Laser alignment of 5-aminopyrimidine at 5 GW/cm²

Treat 5-aminopyrimidine (SMILES Nc1cncnc1) as a rigid rotor with polarizabilities 13.93, 10.82 and 6.06 Å³ along its principal axes of inertia a, b and c (B3LYP/def2-SVPD), in a linearly polarized, nonresonant laser. With no angular momentum about the polarization, a state is a function of the polarization's direction n = (x, y, z) in that frame. In GHz, with L = −i n×∇ on the unit sphere, rounded rotational constants, a coupling of 0.3163 per Å³·GW/cm² and an isotropic shift dropped,

H = 5.99 L_x² + 2.72 L_y² + 1.87 L_z² − 12.4x² − 7.5y².

Ignoring nuclear spin, bound the ground level E, the distance δ to the lowest level that is odd under n → −n, and the alignment ⟨x²⟩. All claims are about this model, not about experiment.

Bounds, including derived ones, are rounded outwards (lower ones down, upper ones up). Percentages come from the printed numbers.

Write X = x², Y = y² and Z = z², so that X + Y + Z = 1. Since ‖(iL_x − w·yz)ψ‖² ≥ 0, L_x² ≥ w(Z − Y) − w²YZ for any real w, and cyclically for the other axes. The choices w = (−0.344, 1.338, −0.998) give

5.99 L_x² ≥ −2.06056(Z − Y) − 0.70883264YZ,
2.72 L_y² ≥ 3.63936(X − Z) − 4.86946368ZX,
1.87 L_z² ≥ −1.86626(Y − X) − 1.86252748XY,

so H ≥ U ≈ −6.8944X − 7.3057Y − 5.6999Z − 0.7088YZ − 4.8695ZX − 1.8625XY. A quadratic on a triangle is lowest at a corner, or at a stationary point of an edge or of the inside. The corners give −6.8944, −7.3057 and −5.6999, and the stationary points −7.5878 at (0.623, 0, 0.377) and −7.5884 at (0.39, 0.61, 0). Hence E ≥ −7.589, where the potential alone gives −12.4.

The table shows what each square is worth, with the other w's optimized again. If the w's add to zero, U is the local energy of the exponential of a quadratic form, as in Barta's method. Slack is the distance to the best upper bound below, −7.2251833, relative to the zero-point energy 5.17.

choice | bound | slack
all three free | −7.589 | 7.0%
sum zero: (−0.343, 1.34, −0.997) | −7.589 | 7.0%
without 5.99 L_x² | −8.026 | 15%
without 2.72 L_y² | −8.81 | 31%
without 1.87 L_z² | −8.27 | 20%

Here the third free parameter gains almost nothing over Barta's form.

From above, a constant has energy −19.9/3, so E ≤ −6.633, too high by 11% of the zero-point energy. To converge, keep the spherical harmonics of one parity up to degree J (Ritz's upper bound), and among the rest replace the potential by −12.4. That lowers H and leaves only degree J + 2 coupled, while higher degrees lie above 1.87(J + 4)(J + 5) − 12.4.

J (even, odd) | E | odd level | δ | time
0, 1 | [−7.49, −6.63] | [−4.64, −4.34] | [1.9, 3.2] | 10 ms
2, 3 | [−7.2258, −7.2202] | [−4.58271, −4.58188] | [2.6374, 2.6440] | 10 ms
4, 5 | [−7.2251898, −7.2251833] | [−4.58264839, −4.58264785] | [2.64253, 2.64255] | 10 ms

This passes the three squares at J = 0. Without the laser δ would be 4.59, so it is now 0.58 of that. E is concave in the coefficient 12.4 of −x², with slope −⟨x²⟩. It is at least −7.18001 at 12.3 and −7.27054 at 12.5, and at most −7.22518 midway. So (−7.18001 + 7.22518)/0.1 ≤ ⟨x²⟩ ≤ (−7.22518 + 7.27054)/0.1, and the a axis of 5-aminopyrimidine has 0.4517 ≤ ⟨x²⟩ ≤ 0.4536. The last Ritz state has means (0.453, 0.294, 0.253) for (X, Y, Z), uncertified.

Gaps and ratios use the printed bounds unless stated. Intermediate decimals and uncertified values are each rounded from full precision.